Sharing the kinetic energy among the terms of the potential −0.25/r^(3/2) + r^(3/2) + r³ in two dimensions

In the continuum in two dimensions, H = −∇² + V(r) (ħ = 1, mass ½), with V(r) = −0.25/r^(3/2) + r^(3/2) + r³. Bound the lowest level E for |m| = 1, |m| = 2 and |m| = 4 by splitting H into three one-term problems. Errors, in brackets, are relative to the kinetic energy.

Bounds are rounded outwards (lower ones down, upper ones up), and the scaled levels ε are rounded down. Errors come from the printed numbers.

Give each term a share x of T = −∇². The lowest level of a sum is at least the sum of the lowest levels, which by scaling are 0.00390625ε/x³ for −0.25/r^(3/2), x^(3/7) ε for r^(3/2) and x^(3/5) ε for r³. Each ε is the level for coefficients of unit size. It depends on λ, where the centrifugal term is (λ² − ¼)/r². Validated node counts bound ε from below. The best shares make ⟨T⟩ equal in the pieces' own ground states. Next, λ²/r² can have its own shares y, so that a piece's kinetic part is proportional to x(−d²/dr² − 1/(4r²)) + yλ²/r², and its own λ is λ√(y/x). The best y make the pieces agree on ⟨1/r²⟩ too. Moments are uncertified, as is a piece's slack, which is its energy in the true state minus its lowest level. Errors are measured from the middle of the true level's interval.

For |m| = 1, λ = 1, and the true level has 5.63919 < E < 5.63920, ⟨T⟩ ≈ 3.36 and ⟨1/r²⟩ ≈ 1.68. With ε = −0.0178006, 3.49335 and 4.78991, equal shares give −0.002 + 2.182 + 2.478, or E ≥ 4.65 (29%), and ⟨T⟩ ≈ 0.0169, 2.80 and 4.46. Shares 0.0887, 0.241 and 0.6703 give −0.0996 + 1.8984 + 3.7678, or E ≥ 5.566 (2.2%), with ⟨T⟩ ≈ 3.37, 3.38 and 3.37, and ⟨1/r²⟩ ≈ 2.52, 1.74 and 1.61. With both kinds of share:
term | x | y | own λ | ε | level | ⟨1/r²⟩ | share of slack
−0.25/r^(3/2) | 0.017 | 0.134 | 2.8076 | −0.000106454 | −0.08464 | 1.69 | 57%
r^(3/2) | 0.23 | 0.254 | 1.0509 | 3.57157 | 1.90245 | 1.69 | 27%
r³ | 0.753 | 0.612 | 0.90153 | 4.52083 | 3.81325 | 1.69 | 16%
This sums to E ≥ 5.6310 (0.24%), so y removes 89% of the error. The radial function r exp(−½(r/b)²) has ⟨H⟩ ≈ 2/b² − 0.226601/b^(3/2) + 1.60836b^(3/2) + 3.32335b³. At b = 0.772 that is 3.35579 − 0.33407 + 1.09096 + 1.52907, so E ≤ 5.6418 (0.078%).

For |m| = 2, λ = 2, and the true level has 8.992559 < E < 8.992560, ⟨T⟩ ≈ 5.14 and ⟨1/r²⟩ ≈ 0.844. With ε = −0.000628446, 4.98674 and 7.64711, equal shares give −0.00007 + 3.114 + 3.956, or E ≥ 7.06 (38%), and ⟨T⟩ ≈ 0.000597, 4.00 and 7.12. Shares 0.0346, 0.215 and 0.7504 give −0.0593 + 2.5806 + 6.4368, or E ≥ 8.958 (0.67%), with ⟨T⟩ ≈ 5.14, 5.14 and 5.15, and ⟨1/r²⟩ ≈ 1.10, 0.874 and 0.830. With both kinds of share:
term | x | y | own λ | ε | level | ⟨1/r²⟩
−0.25/r^(3/2) | 0.005 | 0.0442 | 5.9464 | −0.00000168995 | −0.05281 | 0.846
r^(3/2) | 0.19 | 0.23 | 2.2005 | 5.27671 | 2.58975 | 0.845
r³ | 0.805 | 0.7258 | 1.8991 | 7.3494 | 6.45252 | 0.844
This sums to E ≥ 8.9894 (0.061%), so y removes 91% of the error. The radial function r² exp(−½(r/b)^2.1) has ⟨H⟩ ≈ 3.338697/b² − 0.1518394/b^(3/2) + 2.044553b^(3/2) + 4.935766b³. At b = 0.806 that is 5.139335 − 0.209837 + 1.479452 + 2.584400, so E ≤ 8.99335 (0.015%).

For |m| = 4, λ = 4, and the true level has 15.93471 < E < 15.93472, ⟨T⟩ ≈ 9.05 and ⟨1/r²⟩ ≈ 0.446. With ε = −0.0000155487, 7.78024 and 13.8888, equal shares give −2×10⁻⁶ + 4.859 + 7.184, or E ≥ 12.04 (43%), and ⟨T⟩ ≈ 0.0000148, 6.25 and 12.9. Shares 0.0119, 0.174 and 0.8141 give −0.0360 + 3.6772 + 12.2764, or E ≥ 15.917 (0.20%), with ⟨T⟩ ≈ 9.09, 9.06 and 9.05, and ⟨1/r²⟩ ≈ 0.522, 0.458 and 0.443. With both kinds of share:
term | x | y | own λ | ε | level | ⟨1/r²⟩
−0.25/r^(3/2) | 0.0015 | 0.0136 | 12.044 | −0.0000000290561 | −0.03363 | 0.450
r^(3/2) | 0.14 | 0.184 | 4.5857 | 8.56469 | 3.68779 | 0.446
r³ | 0.8585 | 0.8024 | 3.8671 | 13.4562 | 12.27910 | 0.446
This sums to E ≥ 15.9332 (0.017%), so y removes 91% of the error. The radial function r⁴ exp(−½(r/b)^2.2) has ⟨H⟩ ≈ 6.377924/b² − 0.102256/b^(3/2) + 2.74245b^(3/2) + 8.29805b³. At b = 0.84 that is 9.03901 − 0.13282 + 2.11134 + 4.91829, so E ≤ 15.9359 (0.013%).